An acceptor in a spherical valence band under uniaxial strain

The Luttinger parameters are γ₁ = 1 and γ₂ = γ₃ = 0.3. With spin-3/2 matrices J, in effective atomic units, H = 0.875p² − 0.3(p·J)² + J_z² − 1/r. Enclose E, the lowest level with F_z = L_z + J_z = 3/2 and even parity, in the 3D continuum.

Bounds are rounded outwards (lower ones down, upper ones up). Gaps and percentages come from the printed numbers.

The bands' inverse masses are 0.4 and 1.6. At p = 0 the states J_z = 3/2, 1/2, −1/2, −3/2 have energies 2.25, 0.25, 0.25 and 2.25, so the lowest edge is E₀ = 0.25. The kinetic energy is ½p·Gp for a 12×12 matrix G, whose symmetric choice has eigenvalues −0.2 (×4), 1.3 (×6) and 2.5 (×2). The momenta commute, so 0.6iε_abc J_c can be added to G_ab for free, which makes them 0.4 (×10) and 4 (×2).

The kinetic energy is at least 0.2p², and the sector's lowest Coulomb level has n = 1, so E ≥ −1/(2·0.4·1²) + 0.25 ≥ −1.00000. From above, the trial function e^(−λr) with nℓ, m, spin = 1s, 0, 3/2 has ⟨H⟩ = 0.5λ² − λ + 2.25, and λ = 1 gives E ≤ 1.75.

To prove E ≥ ε, show that H − ε has no negative eigenvalue. For a share t of the kinetic energy, write H − ε = [t(p² + λ²)/2 − 1/r] + W. The bracket is diagonal in the Sturmians, which are Coulomb functions with the common exponent λ and ⟨1/r⟩ = 1. Its entries are tλn − 1, with n = radial nodes + ℓ + 1, so only the first few are negative. W is a sum of squares ‖Xψ‖². Projecting each Xψ on a few Sturmians can only lower it, and leaves a finite matrix (Bazley–Fox).

Take t = 0.39, λ = 2.05 and ε = −0.56949, so that W = ½p·(G − 0.39)p + diag(2.0000025, 0.0000025, 0.0000025, 2.0000025). Drop the last term, which is positive. Let c₁ to c₁₀ be ψ's coefficients on (nℓ, m, spin) = (1s, 0, 3/2), (2s, 0, 3/2), (3s, 0, 3/2), (3d, 2, −1/2), (3d, 1, 1/2), (3d, 0, 3/2), (4s, 0, 3/2), (4d, 2, −1/2), (4d, 1, 1/2), (4d, 0, 3/2). The bracket is nonnegative on all others, and on these it gives
  −0.2005c₁² + 0.599c₂² + 1.3985c₃² + 1.3985c₄² + 1.3985c₅² + 1.3985c₆² + 2.198c₇² + 2.198c₈² + 2.198c₉² + 2.198c₁₀².
Projected on n ≤ 3, the term in p·(G − t)p adds
  0.5627(c₁ + (√2/3)c₂ − (√3/3)c₃ + (40√3/61)c₄ − (40√3/61)c₅ + (20√6/61)c₆ − (1/3)c₇ + (20√2/61)c₈ − (20√2/61)c₉ + (20/61)c₁₀)²
  + 0.6253(c₂ − (√2/2)c₇ + (60/61)c₈ − (60/61)c₉ + (30√2/61)c₁₀)²
  + 0.02440(c₄ − (60/121)c₅ + (30√2/121)c₆ + (√6/6)c₈ − (10√6/121)c₉ + (10√3/121)c₁₀)²
  + 0.01840(c₅ − 0.2344c₆ + (√6/6)c₉ − 0.09569c₁₀)²
  + 0.01434(c₆ + (√6/6)c₁₀)²
  + 0.02033(c₈ − (60/121)c₉ + (30√2/121)c₁₀)²
  + 0.01533(c₉ − 0.2344c₁₀)²
  + 0.01195(c₁₀)².
The sum has the diagonal 0.362, 1.35, 1.59, 2.15, 2.15, 1.78, 2.57, 2.95, 2.95, 2.58. Eliminating c₁₀ down to c₁ gives the pivots 2.58, 2.84, 2.70, 2.41, 1.75, 1.96, 1.80, 1.48, 0.959, 0.023. With no negative pivots, E ≥ −0.56949.

Now every square is projected on n ≤ N + 1 and ℓ ≤ max ℓ + 1. The upper bound is Rayleigh–Ritz's on n ≤ N, with its own λ, and both are checked in interval arithmetic.
N | max ℓ | functions | λ | t | lower | upper | gap/binding | seconds, given λ
1 | 0 | 1 | 1.2 | 0.39 | −0.04 | 1.8 | 26 | 0.04
2 | 1 | 2 | 0.95 | 0.39 | 0.07 | 1.8 | 24 | 0.04
3 | 2 | 6 | 0.75 | 0.397 | 0.133 | 0.1818 | 0.68 | 0.05
5 | 4 | 18 | 0.6 | 0.398 | 0.1762 | 0.17844 | 0.031 | 0.05
7 | 5 | 34 | 0.6 | 0.39 | 0.17771 | 0.17817 | 0.0064 | 0.05
10 | 6 | 74 | 0.6 | 0.39 | 0.177900 | 0.177977 | 0.0011 | 0.06
14 | 7 | 122 | 0.6 | 0.39 | 0.177937 | 0.1779615 | 3.4e-4 | 0.09
20 | 8 | 242 | 0.6 | 0.39 | 0.1779479 | 0.1779536 | 7.9e-5 | 0.2
28 | 10 | 442 | 0.6 | 0.39 | 0.1779511 | 0.17795303 | 2.7e-5 | 0.6
36 | 12 | 698 | 0.6 | 0.39 | 0.17795209 | 0.17795297 | 1.2e-5 | 1
The binding energy obeys 0.07204703 ≤ E₀ − E ≤ 0.07204791, and relative gaps use its lower end. The earlier lower bounds fall short of the best upper one by 1630% (heaviest mass) and 1040% (the worked projection).

Keeping only the lowest angular momenta, at N = 20 and the same λ, with t searched afresh:
max ℓ | its weight in ψ at N = 36 (uncertified) | lower | upper
0 | 0.0014 | none found | 1.7500
2 | 0.9715 | 0.139 | 0.1813
4 | 0.0263 | 0.17735 | 0.17810
6 | 7.6e-4 | 0.177933 | 0.1779585

The best Ritz function's moments (uncertified), with the first trial's in brackets, are ⟨1/r⟩ ≈ 0.152 (1.00), ⟨r⟩ ≈ 7.88 (1.50), ⟨p²⟩ ≈ 0.212 (1.00), ⟨J_z⟩ ≈ −0.496 (1.50) and ⟨J_z²⟩ ≈ 0.254 (2.25).

Other levels, bounded the same way:
sector | level | lower | upper | level − E ≥ | ≤
F_z = 1/2, even | 1 | −0.382657 | −0.382559 | −0.560610 | −0.560511
F_z = 3/2, odd | 1 | 0.090621 | 0.090625 | −0.087332 | −0.087327
F_z = 1/2, odd | 1 | 0.089761 | 0.089764 | −0.088192 | −0.088188

The sector's lowest level of H + gJ_z² is concave in g, and its slope is the mean ⟨J_z²⟩. So the chords between lower bounds at ±g and E ≤ 0.17795297 enclose that mean.
g | lower at g | lower at −g | mean ≥ | ≤
0.3 | 0.25376031 | 0.10059274 | 0.2526 | 0.2579
0.03 | 0.18556469 | 0.17032836 | 0.25372 | 0.25416
0.003 | 0.17871382 | 0.17719025 | 0.25361 | 0.25424